Barta's bound for the Heisenberg model on a trivalent cage of 6 quadrilaterals and 5 hexagons

For 18 spins 1/2, H = Σ Sᵢ·Sⱼ over 27 bonds: the path 1–2–…–18, 1–4, 1–6, 2–9, 3–18, 5–14, 7–12, 8–11, 10–17, 13–16, 15–18. Bound the lowest energy E with total Sᶻ = 0, and the step from E to the lowest energy with Sᶻ = 1.

Bounds are rounded outwards (lower ones down, upper ones up) unless marked “about”. Errors and the step's range come from the printed bounds.

Rotating the sublattice {1,3,5,7,9,11,13,15,17} by π about z (Marshall) makes every exchange element −1/2, so E ≥ min Hψ/ψ for any ψ > 0 on the 48,620 configurations with 9 spins down. By Lieb–Mattis the ground state has spin (9 − 9)/2 = 0, so E is its energy. If a counts antiparallel bonds, ψ = 1 has Hψ/ψ = 6.75 − a. As a is at most 27 and averages 27×2×9×9/(18×17) = 243/17, −20.25 ≤ E ≤ −7.544.

Take ψ = tᵃ with t = 1.32. Exchanging an antiparallel bond's spins adds −½t^(the change in a) to the diagonal energy. The worst configuration at each a:
a | configurations | down spins of the worst | Hψ/ψ
27 | 2 | {1,3,5,7,9,11,13,15,17} | −6.75 − ½(27t⁻⁴) ≥ −11.197
23 | 72 | {1,3,5,7,8,9,13,15,17} | −4.75 − ½(t⁴ + 2 + 4t⁻² + 16t⁻⁴) ≥ −11.051
21 | 514 | {2,3,5,6,8,10,12,15,16} | −3.75 − ½(10 + 4t⁻² + 7t⁻⁴) ≥ −11.051
19 | 2580 | {3,4,5,7,8,9,13,15,17} | −2.75 − ½(2t⁴ + 6 + 4t⁻² + 7t⁻⁴) ≥ −11.087
17 | 8340 | {3,4,5,7,9,10,12,15,16} | −1.75 − ½(t⁴ + 16) ≥ −11.268
15 | 15,004 | {3,4,5,7,8,9,13,16,17} | −0.75 − ½(3t⁴ + 12) ≥ −11.304
13 | 13,728 | {3,4,5,8,9,10,12,13,14} | 0.25 − ½(4t⁴ + 3t² + 3 + 3t⁻²) ≥ −10.797
11 | 6630 | {2,3,4,5,10…14} | 1.25 − ½(6t⁴ + 2t² + 3) ≥ −11.101
9 | 1492 | {1,2,3,4,9…13} | 2.25 − ½(5t⁴ + 4t²) ≥ −8.825
7 | 252 | {1…6,9,10,11} | 3.25 − ½(4t⁴ + 2t² + 1) ≥ −5.065
5 | 6 | {1…9} | 4.25 − ½(5t⁴) ≥ −3.340
So E ≥ −11.304. Raising t worsens the row a = 15, and lowering it a = 27. Numerically, those values of a hold 6.8% and 9.5% of the true state's weight.

For comparison, H is the sum of the stars of 3 bonds around {1,3,5,7,9,11,13,15,17}, with the minima −(3 + 2)/4, so E ≥ −9×1.25 = −11.25.

The eigenvector certifies −10.26881 ≤ E ≤ −10.26880. Barta's and Rayleigh's bounds, each optimized, with parameters counted after symmetry and errors relative to that upper end:
  tᵃ (1 parameter, 0.1 s): −11.251 (9.6%) and −9.941 (3.2%)
  a factor per bond (4 parameters, 0.2 s): −11.132 (8.4%) and −9.942 (3.2%)
  + pairs at distance 2 (8 parameters, 0.3 s): −11.058 (7.7%) and −10.078 (1.9%)
  + all pairs (17 parameters, 0.6 s): −10.799 (5.2%) and −10.157 (1.1%)
Rayleigh's best t is about 1.439, and at its unrounded value Barta's bound is about −15.2.

With 8 spins down, such functions give [−10.403, −9.778]. So by them alone the singlet–triplet gap lies between −10.403 + 10.157 = −0.246 and −9.778 + 10.799 = 1.021, which doesn't even show its sign. That sector's eigenvector certifies [−9.82940, −9.82939], and the two eigenvectors narrow the difference to [0.4394, 0.43942].